Extending a lower bound as orbitals are added: 6 electrons in 5 orbitals of carbonyl sulfide with its O–C–S angle at 105°

Carbonyl sulfide (COS, SMILES O=C=S), with its O–C–S angle set to 105°. It lies in the xy plane. Bond lengths in Å: O–C 1.15; C–S 1.54. We keep 6 electrons in 5 localized RHF/6-31G orbitals, and freeze the other 24. Filled in the mean field: 1 = π(O–C), 2 = πz(O–C), 3 = πz(C–S). Empty: 4 = π*(O–C), 5 = πz*(O–C–S).

Let a_p and b_p remove an up and a down electron from orbital p, and E_pq = a_p†a_q + b_p†b_q. Then H = Σ h_pq E_pq + ½ Σ (pq|rs) (E_pq E_rs − δ_qr E_ps) is defined by these rounded integrals, with h_pq = h_qp and (pq|rs) = (qp|rs) = (rs|pq). Any others are set to zero. That can drop small repulsion integrals, apart from their mean field, which we add to h. With that and the rounding, this H is only a model of the active space. Energies are in millihartree.
h11 = −2945, h22 = −3010, h33 = −1995, h44 = −2456, h55 = −2165, h14 = −266, h23 = −125, h25 = −198, h35 = 277
(11|11) = 573, (11|22) = 560, (11|33) = 293, (11|44) = 551, (11|55) = 435, (22|22) = 693, (22|33) = 280, (22|44) = 514, (22|55) = 440, (33|33) = 422, (33|44) = 310, (33|55) = 368, (44|44) = 579, (44|55) = 467, (55|55) = 484
(12|12) = 25, (13|13) = 5, (14|14) = 181, (15|15) = 16, (23|23) = 15, (24|24) = 16, (25|25) = 98, (34|34) = 6, (35|35) = 90, (45|45) = 21
(11|14) = 71, (11|23) = 11, (11|25) = 61, (11|35) = −86, (22|14) = 136, (22|23) = −7, (22|25) = 134, (22|35) = −85, (33|14) = −33, (33|23) = 3, (33|25) = −41, (33|35) = 33, (44|14) = −4, (44|23) = 23, (44|25) = 22, (44|35) = −102, (55|14) = −40, (55|23) = 29, (55|25) = −28, (55|35) = −81
(12|13) = 2, (12|15) = 3, (12|24) = 13, (12|34) = −5, (12|45) = 15, (13|15) = −6, (13|24) = −4, (13|34) = −3, (13|45) = 7, (14|23) = −32, (14|25) = 105, (14|35) = 24, (15|24) = 12, (15|34) = 6, (15|45) = −10, (23|25) = −27, (23|35) = −27, (24|34) = 2, (25|35) = 9, (34|45) = −9

We have numbered the empty orbitals roughly in order of falling occupation, from a preliminary diagonalization of the whole active space. We begin with orbitals 1 to 4, dropping every term of H that has another, and then bring back orbital 5. H, E₀, the operators and the sums over orbitals always refer to the orbitals kept so far.

E₀ is the lowest energy of this finite-basis H for 6 electrons with total spin 0. ⟨H⟩ is linear in the moments γ_pq = ⟨E_pq⟩ and Γ(pq|rs) = ⟨E_pq E_rs⟩ − δ_qr γ_ps, the spin-free one- and two-electron reduced density matrices (RDMs). As H is real, we can take the state to be real, with γ_pq = γ_qp and Γ(pq|rs) = Γ(rs|pq) = Γ(qp|sr). Minimizing ⟨H⟩ over all values of the moments that meet a chosen set of necessary conditions is a semidefinite program, and gives a lower bound (the variational 2-RDM method, or bootstrap).

Our operators are the excitations E_pq, the triplet excitations M_pq = √6 b_p†a_q, the singlet pairs S_pq = b_q a_p + b_p a_q, the triplet pairs T_pq = √6 a_q a_p, the hole pairs S† and T†, and c_p = √2 a_p and c†. The square roots only clear fractions. Averaging a state over all directions of its spin leaves γ and Γ unchanged, so we always do so, for trial states too. Then γ and Γ determine the averages of our operators' products. Normal ordering gives
⟨E_pq†E_rs⟩ = δ_pr γ_qs + Γ(qp|rs)
⟨M_pq†M_rs⟩ = 3δ_pr γ_qs − Γ(qp|rs) − 2Γ(qs|rp)
⟨S_pq†S_rs⟩ = Γ(pr|qs) + Γ(ps|qr)
⟨T_pq†T_rs⟩ = Γ(pr|qs) − Γ(ps|qr)
For holes, add 2δ_pq w_rs + 2δ_rs w_pq − δ_ps w_rq − δ_rq w_ps to each Γ(pq|rs), where w = δ − γ.

The N-representability conditions that we impose are:
- Sum rules, two for the number of electrons and one for the total spin: Σ γ_pp = 6, Σ_r Γ(pq|rr) = 5γ_pq and Σ_r Γ(pr|rq) = −γ_pq.
- Box bounds: 0 ≤ γ_pp ≤ 2, 0 ≤ Γ(pp|qq) ≤ 4, and any other γ is within ±1 and Γ within ±2.
- ⟨A†A⟩ ≥ 0 for each single operator A above.
- The square O†O has ⟨O†O⟩ ≥ 0 for every real combination O of the operators in a chosen basis, so that their moment matrix ⟨A†B⟩ is positive semidefinite. It has a block for each type of operator, and the constant 1 counts as type E. Complete blocks give the P (S, T), Q (S†, T†) and G (E, M) conditions. With only two holes, as at the start, Q alone would already be exact.

This H is small enough to diagonalize, so we do that first. To make a trial state, we take the main kets of the exact lowest state, and optimize and round their amplitudes. This trial state, which we don't normalize, gives an upper bound. In its kets, pq creates the singlet pair a_p†b_q† + a_q†b_p†, and pp creates a_p†b_p†.
ψ = 200|11 22 33⟩ − 40|22 33 44⟩ − 5|14 22 33⟩ − 3|11 33 44⟩
Its energy is U ≈ −9806.530, and its correlation energy, counted from its first ket, is 37. The orbitals hold 1.92, 2.00, 2.00 and 0.08 electrons. By the gap we mean U minus the lower bound, and by a gain or loss a rise or fall of the lower bound. We also solve with complete blocks beforehand, and use that bound and E₀ to judge our progress and decide when to stop.

We start with the operators that act only within orbitals {1, 4} or {2, 3}:
Complete blocks: c, c†
Block E: 1, E11, E14, E22, E23, E32, E33, E41, E44
Block M: M11, M14, M22, M23, M32, M33, M41, M44
Block S: all but S12, S13, S24 and S34
Block S†: all but S12†, S13†, S24† and S34†
Block T: T14, T23
Block T†: T14†, T23†
The bound is then −9806.661.

At each step we look for single operators or small groups that would rule out the current minimizer, and shortlist them, mainly by cheap estimates that use ψ. We try each candidate by solving again, and keep the one that raises the bound most per operator. Those that we show or work through are picked afterwards: the winner, and a sample that favours large gains and violations. Choices are made before rounding, and ties or very near ties are broken arbitrarily. Gains, losses and computed bounds follow from the rounded gaps, so a very small gain or loss shows as zero. Moments, matrix entries, weights and other diagnostics are each rounded from unrounded values, so they can disagree in the last digits, or show as zero when small. Numbers are computed in floating point unless they are called proved. Proved bounds are rounded outwards, and the windows between them come from the printed numbers, as do percentages. By the minimizer we mean the optimal moments, taken near their analytic centre if they aren't unique.

We add nothing here, and accept this gap against the 0.024 that complete blocks would leave. We try removing each operator in turn, and drop 18 that add little. We keep these, with a gap of 0.131:
Block E: 1, E11, E14, E22, E23, E32, E41, E44
Block M: M11, M14, M23, M32, M33, M41, M44
Block S†: all but S12†, S13†, S24† and S34†
Block T†: T14†, T23†

The sum-of-squares certificate for the conditions that we chose, rounded to rational numbers and verified in exact arithmetic, proves E₀ ≥ −9806.662.

With the trial state, we have proved −9806.662 ≤ E₀ ≤ −9806.530, a window of 0.132, or 0.36% of ψ's correlation energy. Our earlier diagonalization gave E₀ ≈ −9806.555, so the lower bound is off by 0.107 and the upper by 0.025.

Now bring back orbital 5, πz*(O–C–S). That can lower E₀, so the last lower bound need not hold.

As before, we first diagonalize H, solve with complete blocks, and make a trial state:
ψ = 200|11 22 33⟩ − 33|22 33 44⟩ − 24|11 22 55⟩ − 15|11 33 55⟩ − 12|14 25 33⟩ − 8|11 25 33⟩ − 4|14 33 55⟩ + 4|22 44 55⟩ − 4|25 33 44⟩ − 3|11 22 35⟩ − 3|11 23 55⟩ − 3|11 33 44⟩ + 3|12 33 45⟩ + 3|13 22 45⟩ + 3|33 44 55⟩ − 2|14 23 55⟩
Its energy is U ≈ −9847.293, and its correlation energy, counted from its first ket, is 77. The orbitals hold 1.93, 1.97, 1.97, 0.07 and 0.06 electrons.

With the basis that we have, the bound is −14243.

The dual solution is a certificate: it writes ⟨H⟩ as the bound plus nonnegative terms, such as weighted squares. A term's slack is its value in ψ, so the slacks add up to the gap and show where the bound, or ψ, falls short. In a tight certificate, an operator's square can therefore have a large weight only if the operator nearly annihilates ψ. A certificate's split into squares isn't unique, so squares that we quote in different places can come from different splits.

No operator in the basis acts on the new orbital yet. So for as long as box bounds account for over 30% of the gap, we try whole classes of operators that do, and keep the class that gains most per operator if it closes at least a fifth of the gap. The gap is 4396.
Terms with most slack, taking at most one from each block: 228(2 + Γ(33|35)) has 449; 210(2 + Γ(14|52)) has 433.
The off-diagonal moments that lower the minimizer's energy most, relative to ψ, are Γ(22|25) = −2 (−0.07 in ψ; coefficient 268 in ⟨H⟩, counting every term with this moment), Γ(14|52) = −2 (0.06 in ψ; coefficient 210 in ⟨H⟩) and Γ(35|44) = 2 (0.00 in ψ; coefficient −204 in ⟨H⟩).
add | gain
E15, E25, E35, E45 | 2828
E15, E25, E35, E45, E51, E52, E53, E54, E55 | 3940
E51, E52, E53, E54 | 2142
M15, M25, M35, M45 | 1571
M15, M25, M35, M45, M51, M52, M53, M54, M55 | 2890
M51, M52, M53, M54 | 1133
S15, S25, S35, S45, S55 | 376
S15†, S25†, S35†, S45†, S55† | 2528
T15, T25, T35, T45 | 4
T15†, T25†, T35†, T45† | 179
We keep E15, E25, E35 and E45.

The gap is 1568.
Off the diagonal, the energy is lowered most by Γ(35|55) = 2 (0.00 in ψ; coefficient −162 in ⟨H⟩), Γ(25|25) = −2 (−0.14 in ψ; coefficient 98 in ⟨H⟩), Γ(22|35) = 0.99 (−0.05 in ψ; coefficient −170 in ⟨H⟩) and Γ(25|33) = 2 (−0.12 in ψ; coefficient −82 in ⟨H⟩).
add | gain
E51, E52, E53, E54 | 556
E51, E52, E53, E54, E55 | 1112
M15, M25, M35, M45 | 687
M15, M25, M35, M45, M51, M52, M53, M54, M55 | 1205
M51, M52, M53, M54 | 470
S15, S25, S35, S45, S55 | 254
S15†, S25†, S35†, S45†, S55† | 1264
T15, T25, T35, T45 | 32
T15†, T25†, T35†, T45† | 92
We keep S15†, S25†, S35†, S45† and S55†.

The gap is 304.
Terms with most slack: 30(2 + Γ(12|54)) has 59; 24(2 + Γ(15|24)) has 50; the square of S22† + 0.7 S55† + 0.5 S33† − 0.42 S14† + … with weight 24 has 39.
Off the diagonal, the energy is lowered most by Γ(14|25) = −0.69 (−0.25 in ψ; coefficient 210 in ⟨H⟩), Γ(12|45) = −2 (0.00 in ψ; coefficient 30 in ⟨H⟩) and Γ(12|54) = −2 (−0.04 in ψ; coefficient 30 in ⟨H⟩).
add | gain
E51, E52, E53, E54 | 73
E51, E52, E53, E54, E55 | 86
M15, M25, M35, M45 | 185
M15, M25, M35, M45, M51, M52, M53, M54, M55 | 229
M51, M52, M53, M54 | 96
S15, S25, S35, S45, S55 | 8
T15, T25, T35, T45 | 0
T15†, T25†, T35†, T45† | 19
We keep M15, M25, M35 and M45.

If a square averages to −v at the minimizer, forcing it up to zero should raise the bound by about kv²/2, where k is its stiffness. A new operator often gains more than that, since it allows other squares too. One extra solve gives the stiffness of every square: 1/k = gᵀ(∇²Φ)⁻¹g, where g is the gradient of that average with respect to the independent moments, and Φ = −μ Σ log det is the interior-point solver's barrier, summed over the blocks and scalar inequalities, at the central path's point with μ = gap/200. These estimates can be a poor guide, so we leave them out at steps where box bounds account for much of the gap, and out of a step's table, or its set of worked examples, if that has an estimate far above the gap.

Step 1. The gap is 119.0. We try 37 candidates, and show 7.
Slack in each block or other part of the certificate, leaving out any that rounds to zero: box bounds 16, single operators 3, E 39, M 14, S† 47.
(a) The minimizer has Γ(12|45) = −2 (0.00 in ψ; coefficient 30 in ⟨H⟩) and Γ(15|42) = 1.94 (0.00 in ψ; coefficient 24 in ⟨H⟩). For A = T14† and B = T25†,
⟨A†A⟩ = 6 − 3γ11 − 3γ44 + Γ(11|44) − Γ(14|41) = 0
⟨A†B⟩ = Γ(12|45) − Γ(15|42) = −3.94, ⟨B†B⟩ = 6 − 3γ22 − 3γ55 + Γ(22|55) − Γ(25|52) = 0
So O = A + B has ⟨O†O⟩ = −7.9, against less than 0.01 in ψ.
Adding T25† would give the enlarged matrix the lowest eigenvalue −3.9, whose eigenvector's square has stiffness 8.6, which suggests a gain of 65. It gains 12.0.
(b) The minimizer has Γ(14|25) = −0.67 (−0.25 in ψ; coefficient 210 in ⟨H⟩), γ22 = 1.83, γ44 = 0.10, Γ(14|41) = −0.05 and Γ(25|52) = 0.07. For O = E14 + 0.3 E52,
⟨O†O⟩ = [γ44 + Γ(14|41)] + 0.09[γ22 + Γ(25|52)] + 0.6Γ(14|25) = 0.050 + 0.171 − 0.402 = −0.181, against 0.11 in ψ.
Adding E52 would give eigenvalue −0.24 and stiffness 1000, so we expect 29. It gains 48.9.
Gains from other candidates: E24 → 12.0; E31 → 4.0; E54 → 19.1; M54 → 20.2; S12† → 16.2.
We keep E52, which moves an electron from πz(O–C) to πz*(O–C–S).

Step 2. The gap is 70.1. We try 38 candidates.
Off the diagonal, the energy is lowered most by Γ(12|45) = −2 (0.00 in ψ; coefficient 30 in ⟨H⟩), Γ(45|45) = −1.86 (0.00 in ψ; coefficient 21 in ⟨H⟩), Γ(13|45) = −1.99 (0.00 in ψ; coefficient 14 in ⟨H⟩) and Γ(14|35) = −0.24 (−0.03 in ψ; coefficient 48 in ⟨H⟩).
As a check, we then solve for each operator not yet in block E, with these gains: E12 → 1.0; E13 → 0.5; E21 → 12.1; E24 → 12.5; E31 → 4.0; E33 → 1.0; E34 → 4.0; E42 → 0.2; E43 → 0.6; E51 → 0.9; E53 → 4.9; E54 → 24.6; E55 → 1.0.
And for each not yet in block M: M12 → 0.2; M13 → 0.1; M21 → 11.7; M22 → 2.2; M24 → 12.7; M31 → 4.0; M34 → 4.0; M42 → 0.6; M43 → 0.7; M51 → 1.5; M52 → 3.4; M53 → 2.6; M54 → 24.0; M55 → 2.2.
And for each not yet in block S†: S12† → 4.6; S13† → 1.4; S24† → 0.0; S34† → 0.2.
And for each not yet in block T†: T12† → 0.0; T13† → 0.0; T15† → 0.0; T24† → 0.0; T25† → 12.0; T34† → 0.0; T35† → 4.0; T45† → 0.0.
The best of these is also the best of our candidates. We keep E54, which moves an electron from π*(O–C) to πz*(O–C–S). Since E54 takes an electron from the nearly empty π*(O–C), it nearly annihilates ψ, and its square averages to only 0.069 there. The new certificate has E54 in the square of E15 − 0.67 E45 − 0.5 E54, with weight 22, and its cross terms with E54 supply 15 of the coefficient 21 of Γ(45|45) in ⟨H⟩.

Step 3. The gap is 45.5. We try 35 candidates, and show 9.
(a) The minimizer has Γ(12|45) = −2 (0.00 in ψ; coefficient 30 in ⟨H⟩), γ11 = 1.92, γ55 = 0.09, Γ(12|21) = −1.86 and Γ(45|54) = 0.02. For O = E21 + E45,
⟨O†O⟩ = [γ11 + Γ(12|21)] + [γ55 + Γ(45|54)] + 2Γ(12|45) = 0.06 + 0.11 − 4.00 = −3.83, against 0.08 in ψ.
Adding E21 gains 12.8.
(b) The minimizer has γ44 = 0.12, Γ(11|55) = 0.15, Γ(15|42) = 1.95, Γ(15|51) = −0.09, Γ(22|44) = 0.21 and Γ(24|42) = −0.12. For O = M15 − M24,
⟨O†O⟩ = [3γ55 − 2Γ(11|55) − Γ(15|51)] + [3γ44 − 2Γ(22|44) − Γ(24|42)] + 2[2Γ(12|45) + Γ(15|42)] = 0.06 + 0.06 − 4.10 = −3.98, against 0.07 in ψ.
Adding M24 gains 12.0.
(c) The minimizer has Γ(13|45) = −1.99 (0.00 in ψ; coefficient 14 in ⟨H⟩) and Γ(13|31) = −1.86. For O = E31 + E45,
⟨O†O⟩ = [γ11 + Γ(13|31)] + [γ55 + Γ(45|54)] + 2Γ(13|45) = 0.06 + 0.11 − 3.98 = −3.81, against 0.09 in ψ.
Adding E31 gains 4.4.
Gains from other candidates: E12 → 12.8; E24 → 11.7; M21 → 11.1; M53 → 2.9; T14 and T35 → 3.9; T25† → 12.2.
We keep E21, which moves an electron from π(O–C) to πz(O–C). Since E21 puts an electron into the nearly full πz(O–C), it nearly annihilates ψ, and its square averages to only 0.030 there. The new certificate has E21 in the square of E21 + 0.71 E54 + 0.12 E15 + 0.1 E45, with weight 29, and its cross terms with E21 supply 6.0 of the coefficient 30 of Γ(12|45) in ⟨H⟩.

Step 4. The gap is 32.7. We try 34 candidates, and show 11.
Slack by part: box bounds 4.0, single operators 1.0, E 11.8, M 8.5, S† 7.2, T† 0.2.
(a) The minimizer has Γ(13|45) = −2.00 (0.00 in ψ; coefficient 14 in ⟨H⟩), γ44 = 0.13, γ55 = 0.09, Γ(11|55) = 0.14, Γ(15|43) = 2, Γ(15|51) = −0.09, Γ(33|44) = 0.15 and Γ(34|43) = −0.05. For O = M15 − M34,
⟨O†O⟩ = [3γ55 − 2Γ(11|55) − Γ(15|51)] + [3γ44 − 2Γ(33|44) − Γ(34|43)] + 2[2Γ(13|45) + Γ(15|43)] = 0.08 + 0.14 − 4.00 = −3.78, against 0.05 in ψ.
Adding M34 would give eigenvalue −1.9 and stiffness 12, so we expect 22. It gains 5.2.
(b) For O = E15 − E34,
⟨O†O⟩ = [γ55 + Γ(15|51)] + [γ44 + Γ(34|43)] − 2Γ(15|43) = 0.00 + 0.08 − 4.00 = −3.92, against 0.01 in ψ.
Adding E34 would give eigenvalue −2.0 and stiffness 13, so we expect 26. It gains 5.1.
(c) The minimizer has γ11 = 1.92, Γ(13|31) = −1.86 and Γ(45|54) = 0.02. For O = E31 + E45,
⟨O†O⟩ = [γ11 + Γ(13|31)] + [γ55 + Γ(45|54)] + 2Γ(13|45) = 0.06 + 0.11 − 4.00 = −3.83, against 0.09 in ψ.
Adding E31 would give eigenvalue −1.9 and stiffness 13, so we expect 23. It gains 6.2.
Gains from other candidates: E13 → 4.2; E53 → 5.7; M21 → 0.9; M31 → 3.8; M53 → 3.3; S12† → 4.9; T14 and T35 → 3.9; T35† → 4.0.
We keep E31, which moves an electron from π(O–C) to πz(C–S).

Step 5. The gap is 26.50. We try 34 candidates, and show 13.
Terms with most slack: the square of E25 + 0.97 E14 + 0.76 E35 − 1.68 + … with weight 94 has 6; the square of S33† + 0.46 S22† + 0.41 S11† + 0.3 S55† + … with weight 57 has 5; the square of M25 + 0.45 M35 + 0.26 M14 − 0.19 M41 + … with weight 31 has 4.2.
(a) The minimizer has Γ(14|35) = −0.25 (−0.03 in ψ; coefficient 48 in ⟨H⟩), Γ(35|35) = −0.34 (−0.23 in ψ; coefficient 90 in ⟨H⟩), Γ(35|53) = −0.055 (−0.034 in ψ; coefficient 90 in ⟨H⟩), γ11 = 1.93, γ33 = 1.92, γ55 = 0.091, Γ(14|41) = −0.02 and Γ(14|53) = 0.03. For O = E35 + 0.2 E53 + 0.1 E41,
⟨O†O⟩ = [γ55 + Γ(35|53)] + 0.04[γ33 + Γ(35|53)] + 0.01[γ11 + Γ(14|41)] + 0.4Γ(35|35) + 0.2Γ(14|35) + 0.04Γ(14|53) = 0.036 + 0.075 + 0.019 − 0.136 − 0.050 + 0.001 = −0.055, against 0.029 in ψ.
Adding E53 would give eigenvalue −0.083 and stiffness 1300, so we expect 4.5. It gains 5.58.
(b) The minimizer has Γ(34|54) = 0.18 (0.00 in ψ; coefficient −18 in ⟨H⟩), γ44 = 0.12, Γ(33|44) = 0.14, Γ(34|43) = −0.04, Γ(44|55) = 0.10 and Γ(45|54) = 0.03. For O = M45 + 0.9 M34,
⟨O†O⟩ = [3γ55 − 2Γ(44|55) − Γ(45|54)] + 0.81[3γ44 − 2Γ(33|44) − Γ(34|43)] − 5.4Γ(34|54) = 0.04 + 0.10 − 0.97 = −0.83, against 0.15 in ψ.
Adding M34 would give eigenvalue −0.45 and stiffness 18, so we expect 1.8. It gains 1.51.
Gains from other candidates: M12 → 0.28; M42 → 0.54; M43 → 0.41; M52 → 3.75; M54 → 0.16; M55 → 1.44; S33 and S55 → 1.68; S35 and S44 → 1.16; S35, S44 and S55 → 1.76; S12† → 4.67; T25† → 0.90.
We keep E53, which moves an electron from πz(C–S) to πz*(O–C–S). To see why E35 and E53 go together, note that E35|11 22 55⟩ = E53|11 22 33⟩. These kets have amplitudes −24 and 200 in ψ, so they cancel in E35 + 0.12 E53. Its square averages to 0.0024 in ψ, against 0.030 for E35 alone. The new certificate has E53 in the square of E35 + 0.82 E14 + 0.16 E53 − 0.86 + …, with weight 73, and its cross terms with E53 supply 19 of the coefficient 48 of Γ(14|35) in ⟨H⟩.

Step 6. The gap is 20.92. We try 33 candidates, and show 10.
Slack by part: box bounds 0.2, single operators 1.1, E 8.8, M 6.3, S† 4.3, T† 0.2.
(a) The minimizer has Γ(11|22) = 3.70 (3.81 in ψ) and Γ(15|24) = −0.14 (0.08 in ψ; coefficient 24 in ⟨H⟩). For A = S12† and B = S45†,
⟨A†A⟩ = 2 − γ11 − γ22 + Γ(11|22) + Γ(12|21) = 0
⟨A†B⟩ = Γ(14|25) + Γ(15|24) = −0.48, ⟨B†B⟩ = 2 − γ44 − γ55 + Γ(44|55) + Γ(45|54) = 1.91
So O = A + 0.2B has ⟨O†O⟩ = −0.12, against 0.025 in ψ.
Adding S12† would give eigenvalue −0.12 and stiffness 450, so we expect 3.2. It gains 4.47.
(b) The minimizer has Γ(15|42) = −0.13 (0.00 in ψ; coefficient 24 in ⟨H⟩) and Γ(12|45) = 0.08 (0.00 in ψ; coefficient 30 in ⟨H⟩). For A = T14† and B = T25†,
⟨A†A⟩ = 6 − 3γ11 − 3γ44 + Γ(11|44) − Γ(14|41) = 0
⟨A†B⟩ = Γ(12|45) − Γ(15|42) = 0.21, ⟨B†B⟩ = 6 − 3γ22 − 3γ55 + Γ(22|55) − Γ(25|52) = 0
So O = A − B has ⟨O†O⟩ = −0.42, against 0.008 in ψ.
Adding T25† would give eigenvalue −0.21 and stiffness 62, so we expect 1.4. It gains 0.86.
(c) The minimizer has Γ(45|45) = −0.09 (0.00 in ψ; coefficient 21 in ⟨H⟩) and Γ(15|51) = −0.081 (−0.057 in ψ; coefficient 16 in ⟨H⟩). For A = E15, B = E45, C = E54 and D = E43,
⟨A†A⟩ = γ55 + Γ(15|51) = 0.010
⟨A†B⟩ = Γ(15|54) = 0.012, ⟨B†B⟩ = γ55 + Γ(45|54) = 0.109
⟨A†C⟩ = Γ(15|45) = 0.013, ⟨B†C⟩ = Γ(45|45) = −0.089, ⟨C†C⟩ = γ44 + Γ(45|54) = 0.139
⟨A†D⟩ = Γ(15|34) = −0.135, ⟨B†D⟩ = γ35 + Γ(34|45) = 0.01, ⟨C†D⟩ = Γ(34|54) = 0.13, ⟨D†D⟩ = γ33 + Γ(34|43) = 1.89
So O = A − 0.4B − 0.4C + 0.1D has ⟨O†O⟩ = −0.018, against 0.052 in ψ.
Adding E43 would give eigenvalue −0.016 and stiffness 1600, so we expect 0.20. It gains 0.63.
Gains from other candidates: E42 → 0.36; E51 → 0.99; M12 → 0.32; M34 → 1.16; M52 → 3.78; S33 and S55 → 1.28; T35† → 0.06.
We keep S12†, which puts a singlet pair into π(O–C) and πz(O–C). Note that S12†|14 25 33⟩ = S45†|11 22 33⟩ and S12†|12 33 45⟩ = −2 S45†|11 22 33⟩. In ψ, |14 25 33⟩, |12 33 45⟩ and |11 22 33⟩ have amplitudes −12, 3 and 200, so they cancel in S12† + 0.09 S45†. Its square averages to 0.0020 in ψ, against 0.017 for S12† alone. The new certificate has S12† in the square of S12† + 0.1 S45† + 0.08 S15†, with weight 98, and its cross terms with S12† supply 20 of the coefficient 24 of Γ(15|24) in ⟨H⟩.

Step 7. The gap is 16.45. We try 34 candidates, and show 10.
add | lowest eigenvector of the enlarged matrix | eigenvalue −v | eigenvector's square in ψ | k | kv²/2 | gain
E24 | 0.7 E24 + 0.7 E15 + 0.09 E45 + 0.08 E21 + … | −0.12 | 0.005 | 150 | 1.1 | 0.91
M12 | 0.8 M45 + 0.5 M15 + 0.4 M12 | −0.034 | 0.062 | 980 | 0.57 | 0.54
M34 | 0.7 M34 + 0.7 M45 + 0.1 M15 | −0.35 | 0.067 | 23 | 1.4 | 1.07
M51 | 0.8 M15 + 0.6 M45 − 0.06 M51 | −0.016 | 0.071 | 1300 | 0.17 | 0.21
M52 | M25 + 0.1 M23 + 0.1 M14 − 0.1 M52 + … | −0.040 | 0.010 | 920 | 0.74 | 1.06
M53 | 0.7 M35 + 0.7 M14 − 0.2 M53 − 0.2 M41 + … | −0.17 | 0.064 | 160 | 2.3 | 2.69
M54 | 0.8 M45 − 0.6 M54 + 0.2 M15 | −0.12 | 0.16 | 12 | 0.09 | 0.14
S33, S55 | S55 + 0.1 S33 | −0.040 | 0.032 | 420 | 0.34 | 0.41
S13† | S13† + 0.2 S12† + 0.2 S45† − 0.09 S15† | −0.070 | 0.043 | 500 | 1.2 | 1.41
T25† | 0.7 T25† − 0.7 T14† − 0.05 T23† | −0.19 | 0.004 | 51 | 0.92 | 0.57
We keep M53, which moves an electron from πz(C–S) to πz*(O–C–S) and flips its spin. Note that M35|11 22 55⟩ = −M53|11 22 33⟩. These kets have amplitudes −24 and 200 in ψ, so they cancel in M35 − 0.12 M53. Its square averages to 0.0046 in ψ, against 0.086 for M35 alone. The new certificate has M53 in the square of M35 + 0.38 M14 + 0.31 M44 − 0.13 M53 + …, with weight 31, and its cross terms with M53 supply 25 of the coefficient 90 of Γ(35|35) in ⟨H⟩.

Step 8. The gap is 13.76. We try 33 candidates, and show 10.
Slack by part: single operators 0.9, E 7.0, M 2.2, S† 3.6, T† 0.1.
Terms with most slack: the square of E14 + 0.75 E25 + 0.63 E22 − 1.95 + … with weight 196 has 3.0; the square of S22† + 0.95 S11† + 0.83 S33† − 0.54 S35† + … with weight 20 has 2.4.
add | eigenvector | −v | in ψ | k | kv²/2 | gain
E13 | 0.6 E15 − 0.5 E45 + 0.4 E21 − 0.3 E13 + … | −0.0069 | 0.045 | 1500 | 0.04 | 0.21
E24 | 0.7 E24 + 0.6 E15 + 0.2 E45 + 0.1 E54 + … | −0.12 | 0.005 | 130 | 0.94 | 1.01
M24 | 0.7 M45 − 0.6 M24 + 0.3 M15 | −0.11 | 0.085 | 9.3 | 0.06 | 0.15
M34 | 0.7 M34 + 0.7 M45 + 0.1 M15 | −0.30 | 0.067 | 23 | 1.0 | 0.92
M52 | 0.9 M25 + 0.3 M14 − 0.2 M35 − 0.1 M52 + … | −0.045 | 0.015 | 710 | 0.72 | 1.07
M55 | 0.7 M14 + 0.4 M55 + 0.4 M44 + 0.3 M25 + … | −0.043 | 0.011 | 620 | 0.57 | 1.38
S13†, S34† | 0.7 S12† − 0.6 S13† − 0.3 S34† − 0.1 S15† + … | −0.026 | 0.0051 | 1400 | 0.47 | 0.71
S24† | 0.7 S24† + 0.6 S12† − 0.3 S15† + 0.04 S45† | −0.059 | 0.0039 | 680 | 1.2 | 1.89
T25† | 0.7 T25† − 0.7 T14† − 0.06 T23† | −0.19 | 0.004 | 58 | 1.0 | 0.73
T35† | 0.8 T14† + 0.5 T35† − 0.05 T23† | −0.033 | 0.0021 | 46 | 0.03 | 0.06
We keep S24†, which puts a singlet pair into πz(O–C) and π*(O–C).

In tables, O combines the new operators, and perhaps some already in the basis, so that its square has a negative average at the minimizer.

Steps 9 to 13, showing only what we keep:
step | gap | add | O | ⟨O†O⟩ | in ψ | gain
9 | 11.87 | E33 | E14 + 0.3 E22 + 0.19 E33 + 0.16 E41 + 0.14 E52 − 0.95 | −0.0017 | 0.0074 | 0.83
10 | 11.04 | E24 | E15 + E24 | −0.16 | 0.011 | 0.69
11 | 10.35 | E34 | E15 + 0.7 E34 | −0.052 | 0.0079 | 1.59
12 | 8.76 | E51 | E15 − 0.4 E21 − 0.4 E54 + 0.1 E51 | −0.014 | 0.023 | 0.75
13 | 8.01 | T25†, T35† | T25† + 0.8 T35† | −0.035 | 0.0053 | 0.57

With 27 operators added, the gap is 7.44. We stop here to keep the program small. We try removing each operator in turn, and drop M11, M15 and M45, which add little. The gap is then 7.49.

The sum-of-squares certificate for the conditions that we chose, rounded to rational numbers and verified in exact arithmetic, proves E₀ ≥ −9854.79. These are some of its main squares:
weight | operator | slack
277 | E14 + 0.41 E22 + 0.38 E25 − 1.28 + … | 1.7
155 | E25 + 0.31 E11 + 0.29 E35 − 1.17 + … | 0.5
105 | S33† + 0.38 S35† − 0.21 S23† + 0.14 S55† + … | 0.2
55 | E44 + 0.89 E11 + 0.39 E22 − 3.11 + … | 0.8
39 | S11† + 0.32 S14† − 0.24 S35† + 0.18 S44† + … | 0.3
Note that S33†|11 22 55⟩ = S55†|11 22 33⟩. These kets have amplitudes −24 and 200 in ψ, so they cancel in S33† + 0.12 S55†. Its square averages to 0.00001 in ψ, against 0.055 for S33† alone.

With the trial state, we have proved −9854.79 ≤ E₀ ≤ −9847.29, a window of 7.50, or 10% of ψ's correlation energy. Our earlier diagonalization gave E₀ ≈ −9847.84, so the lower bound is off by 6.95 and the upper by 0.55.

Here is a summary, with the gaps that complete blocks would leave, alone and with the T1 and T2 conditions (⟨O†O + OO†⟩ ≥ 0 for every cubic O):
orbitals | operators kept | gap | with P, Q and G | with T1 and T2 too
4 | 23 | 0.131 | 0.024 | 0.024
5 | 47 | 7.49 | 3.80 | 0.740